Sharing out the kinetic energy in H₈⁷⁺ as a square with spokes

Nuclei 1–4 (charge 1) are at height z = 0, 0.7 from the z axis, at azimuths 0°, 90°, 180° and 270°; nuclei 5–8 (charge 1) are at height z = 0, 1.5 from the z axis, at azimuths 0°, 90°, 180° and 270°. They are held fixed. An electron in ℝ³, at distances r₁, …, r₈ from them, has H = −½Δ − 1/r₁ − … − 1/r₈ in atomic units. How well do fragments of fewer than 8 nuclei bound its ground energy E from below?

Bounds are rounded outwards (lower ones down, upper ones up). Gaps, and the percentages of them closed, come from the printed bounds.

The point group D₄h makes the sites within {1–4} and {5–8} equivalent. The distances are
site | to 1 | to 2 | to 3 | to 4 | to 5 | to 6 | to 7 | to 8
1 | 0 | 0.990 | 1.4 | 0.990 | 0.8 | 1.66 | 2.2 | 1.66
5 | 0.8 | 1.66 | 2.2 | 1.66 | 0 | 2.12 | 3 | 2.12

If H is an average of Hamiltonians with charges on fewer sites, E is at least the average of their ground energies, since H's ground state is a trial state for each of these fragments. If each fragment's weight is shared among its images under D₄h, it's enough to match the total charges 4 on {1–4} and 4 on {5–8}. Single atoms do best with charge 8 each and the weights 1/2 and 1/2, which gives E ≥ −32. For more sites, a search with linear programs picks weights, and charges in steps of 0.5. Beyond pairs it skips some sets of sites, favouring the most spread out. Pairs are certified in spheroidal coordinates, larger fragments by Birman–Schwinger.

With nearest-neighbour pairs:
−½Δ − 4/r₁ − 4/r₅ (sites 0.8 apart) ≥ −14.14, weight 1
Its images average to H, so E ≥ −14.14.

With all pairs:
−½Δ − 4/r₁ − 4/r₇ (sites 2.2 apart) ≥ −9.85, weight 1
Its images average to H, so E ≥ −9.85.

With triples:
−½Δ − 2.5/r₁ − 2.5/r₃ − 2.5/r₆ (sites 1.4, 1.66, 1.66 apart) ≥ −7.01, weight 2/15
−½Δ − 3/r₁ − 3/r₃ − 3/r₆ ≥ −9.01, weight 1/3
−½Δ − 2.5/r₁ − 2.5/r₆ − 2.5/r₇ (sites 1.66, 2.2, 2.12 apart) ≥ −6.15, weight 8/15
The charges add up: (2/15)(5) + (1/3)(6) + (8/15)(2.5) = 4 on {1–4}; (2/15)(2.5) + (1/3)(3) + (8/15)(5) = 4 on {5–8}. So E ≥ −(2/15)(7.01) − (1/3)(9.01) − (8/15)(6.15) ≥ −7.22.

With quadruples:
−½Δ − 2/r₁ − 2/r₃ − 2/r₆ − 2/r₈ (sites 1.4, 1.66, 1.66, 1.66, 1.66, 3 apart) ≥ −6.38, weight 1
Its images average to H, so E ≥ −6.38.

All 8 nuclei together, with 18 Sturmian shells each, give −6.1590 ≤ E ≤ −6.1573 in 3.0 s. Gaps are measured from −6.1573.
fragments | site sets tried | lower | gap/(−E) | previous gap closed | added time
atoms | 2 | −32 | 420% | – | –
nearest-neighbour pairs | 1 | −14.14 | 130% | 69% | 50 ms
all pairs | 7 | −9.85 | 60% | 54% | 0.2 s
triples | 6 | −7.22 | 17% | 71% | 22 s
quadruples | 6 | −6.38 | 3.6% | 79% | 7.4 s

By weight, the chosen pairs are 2.20 apart, against 1.66 over all 28 pairs. Searching again without one pair and its equivalents takes −9.85 to −10.23 for {1,7}. The pair bound lets each fragment choose its own state, with these uncertified moments:
state | ⟨−½Δ⟩ | ⟨1/r⟩ at 1–4 | ⟨1/r⟩ at 5–8
{1,7}, charges 4, 4 | 7.87 | 2.21 | 2.21
all 8 | 1.4 | 1.21 | 0.694
On average they pay 7.87 of kinetic energy for 17.7 of attraction, where the real state pays 1.4 for 7.6.

The nuclei repel by at least 19.67, so the −14.14 from nearest-neighbour pairs, unlike the atoms' bound, puts this geometry above −0.5, the energy of hydrogen and 7 distant bare nuclei.